3-state Potts model on the close-packed bilayer, with J₁, J₁′ and J₂

The infinite close-packed bilayer consists of the integer points (x, y, z) with z = 0 or 1 and x − y ≡ z mod 3, with metric R² = x² + xy + y² + 2z². Each site has one of 3 colours s, and H = Σ J δ(sᵢ, sⱼ), counting each pair once, with couplings labelled by symmetry class.

class | R² | example | pairs per site
1 | 3 | (0,0,0) to (1,1,0), Δz = 0 | 3
1′ | 3 | (0,0,0) to (1,0,1), Δz = ±1 | 3/2
2 | 6 | (0,0,0) to (0,2,1) | 3/2

Bound the ground-state energy per site, E₀, for (J₁, J₁′, J₂) = (3, 1, −2) and (1, 1, 1).

With spatial averages P = ⟨δ(sᵢ, sⱼ)⟩, the energy per site is E = 3J₁P₁ + (3/2)J₁′P₁′ + (3/2)J₂P₂. An inequality that holds in every state of a small cluster can be averaged over all the cluster's symmetry images. That makes it a linear constraint on these moments in any configuration, periodic or not. Below, a, b, c, … are the values on a cluster's sites, in order, and brackets give the classes of their pairs. Each step adds a constraint that the last optimum violates, and minimizes E again. The steps were picked from a wider search, with the final certificate known.

For (3, 1, −2), E = 9P₁ + (3/2)P₁′ − 3P₂. Term by term, E ≥ −3 at the moments (P₁, P₁′, P₂) = (0, 0, 1).
On the regular tetrahedron a (2,−1,0), b (0,0,0), c (1,1,0), d (1,0,1) [ab, ac, bc in class 1; ad, bd, cd in 1′], unit weights give ⟨Σ N²⟩ = 4 + 6P₁ + 6P₁′ ≥ 4+1+1, or L₁ = −1 + 3P₁ + 3P₁′ ≥ 0. Here N is the total weight of the sites of one colour, and 3 integers with a given sum have the least Σ N² when as equal as possible. It was −1 at the last optimum; now linear programming gives E ≥ −5/2 at (0, 1/3, 1).
On the right triangle a (0,0,0), b (1,1,0), c (0,2,1) [ab in 1; bc in 1′; ac in 2], weights 1, 1, −1 give ⟨Σ N²⟩ = 3 + 2P₁ − 2P₁′ − 2P₂ ≥ 1, or L₂ = 1 + P₁ − P₁′ − P₂ ≥ 0. It was −1/3; now E ≥ −3/2 at (0, 1/3, 2/3).
On the tetrahedron a (0,0,0), b (1,1,0), c (−1,2,0), d (1,0,1) [ab, ac, bc in 1; ad, bd in 1′; cd in 2], weights 1, 1, 1, −1 give ⟨Σ N²⟩ = 4 + 6P₁ − 4P₁′ − 2P₂ ≥ 1+1, or L₃ = 1 + 3P₁ − 2P₁′ − P₂ ≥ 0. It was −1/3; now E ≥ −4/3 at (1/9, 2/9, 8/9).
On a (0,0,0), b (1,1,0), c (−1,2,0), d (1,0,1), e (0,2,1) [ab, ac, bc, de in 1; ad, bd, be, ce in 1′; ae, cd in 2], weights 1, 1, 1, −1, −1 give ⟨Σ N²⟩ = 5 + 8P₁ − 8P₁′ − 4P₂ ≥ 1, or L₄ = 1 + 2P₁ − 2P₁′ − P₂ ≥ 0. It was −1/9; now E ≥ −5/4 at (1/6, 1/6, 1).
The certificate is E + 5/4 = (7/4)L₁ + (15/8)L₄ + (9/8)(1 − P₂), in which no term is negative. From above, a search of periodic cells suggests colour 1 at (0,0,0), (0,2,1); colour 2 at (1,1,0), (1,3,1); otherwise colour 3, with periods (2,2,0), (−2,4,0) (8-site cell). Per cell 4 of 24, 2 of 12 and 12 of 12 pairs are alike, which matches the optimum, so E₀ = −5/4.
Relative to the ordering energy (a uniformly random configuration’s energy minus this one’s), 5/2 + 5/4 = 15/4, the gap went 47%, 33%, 6.7%, 2.2%, 0, and dropping one constraint reopens it to 47% (L₁) or 2.2% (L₄). For general couplings the multipliers are (2J₁ + J₁′)/4 on L₁, (6J₁ − 3J₁′)/8 on L₄ and (3J₁′ − 6J₁ − 12J₂)/8 on (1 − P₂). Varying J₁′ alone, the proof holds for −2 ≤ J₁′ ≤ 6. Below −2 the structure is beaten by colour 1 where 3x + z ≡ 0, 4 mod 9; colour 2 for 6, 7; otherwise colour 3 (6-site cell), with moments (0, 1/3, 1/3).

For (1, 1, 1), E = 3P₁ + (3/2)P₁′ + (3/2)P₂. With L₁ to L₄, E ≥ 1/2 at (0, 1/3, 0).
On the square a (0,0,0), b (1,1,0), c (−1,1,1), d (0,2,1) [ab, cd in 1; ac, bd in 1′; ad, bc in 2], unit weights give ⟨Σ N²⟩ = 4 + 4P₁ + 4P₁′ + 4P₂ ≥ 4+1+1, or L₅ = −1 + 2P₁ + 2P₁′ + 2P₂ ≥ 0. It was −1/3; now E ≥ 3/4 at (0, 1/3, 1/6).
On the sites of L₃, unit weights give ⟨Σ N²⟩ = 4 + 6P₁ + 4P₁′ + 2P₂ ≥ 4+1+1, or L₆ = −1 + 3P₁ + 2P₁′ + P₂ ≥ 0. It was −1/6, but (0, 1/2, 0) still reaches 3/4.
On the sites of L₁, weights 1, 1, 1, −1 give ⟨Σ N²⟩ = 4 + 6P₁ − 6P₁′ ≥ 1+1, or L₇ = 1 + 3P₁ − 3P₁′ ≥ 0. It was −1/2; now E ≥ 5/6 at (1/18, 7/18, 1/18).
On the sites of L₄, unit weights give ⟨Σ N²⟩ = 5 + 8P₁ + 8P₁′ + 4P₂ ≥ 4+4+1, or L₈ = −1 + 2P₁ + 2P₁′ + P₂ ≥ 0. It was −1/18; now E ≥ 7/8 at (1/12, 5/12, 0).
On a (2,−1,0), b (0,0,0), c (3,0,0), d (1,1,0), e (1,0,1), with [ab] for δ(a, b), add these lines, whose means follow the arrows:
  2([ab] + [bd]) + [ac] + [ad] + [cd] → 7P₁
  −([ae] + [de]) − 2[be] → −4P₁′
  [ce] → P₂
Over 3⁵ states the least sum is −1, so L₉ = 1 + 7P₁ − 4P₁′ + P₂ ≥ 0. It was −1/12; now E ≥ 39/44 at (1/11, 9/22, 0).
On a (2,−1,0), b (0,0,0), c (3,0,0), d (1,1,0), e (−1,2,0), f (2,2,0), g (0,3,0), k (1,0,1), l (2,1,1), m (0,2,1), add:
  2([ac] + [ad] + [bd] + [be] + [cd] + [de] + [df] + [dg] + [fg]) + [ab] + [cf] + [eg] + [kl] + [km] + [lm] → 24P₁
  2([dk] + [dl] + [dm]) + [ak] + [bk] + [cl] + [em] + [fl] + [gm] → 12P₁′
  2([al] + [bm] + [ck] + [ek] + [fm] + [gl]) → 12P₂
Over 3¹⁰ states the least sum is 8, so L₁₀ = −2 + 6P₁ + 3P₁′ + 3P₂ ≥ 0. It was −5/22; now E ≥ 1 at (0, 1/3, 1/3).
The certificate is E − 1 = (1/2)L₁₀. Take colour 1 where 3x + z ≡ 0, 4 mod 9; colour 2 for 6, 7; otherwise colour 3 (6-site cell). Per cell 0 of 18, 3 of 9 and 3 of 9 pairs are alike, which matches the optimum, so E₀ = 1.
Relative to the ordering energy, 2 − 1 = 1, the gap went 50%, 25%, 25%, 17%, 13%, 11%, 0, and dropping one constraint reopens it to 11% (L₁₀). For general couplings the multipliers are J₁ − J₂ on L₇, (6J₁ + 3J₁′ − 9J₂)/2 on L₈ and (4J₂ − 2J₁ − J₁′)/2 on L₁₀. Varying J₁′ alone, the proof holds for 1 ≤ J₁′ ≤ 2.

The searches whose results were kept took 0.3 s.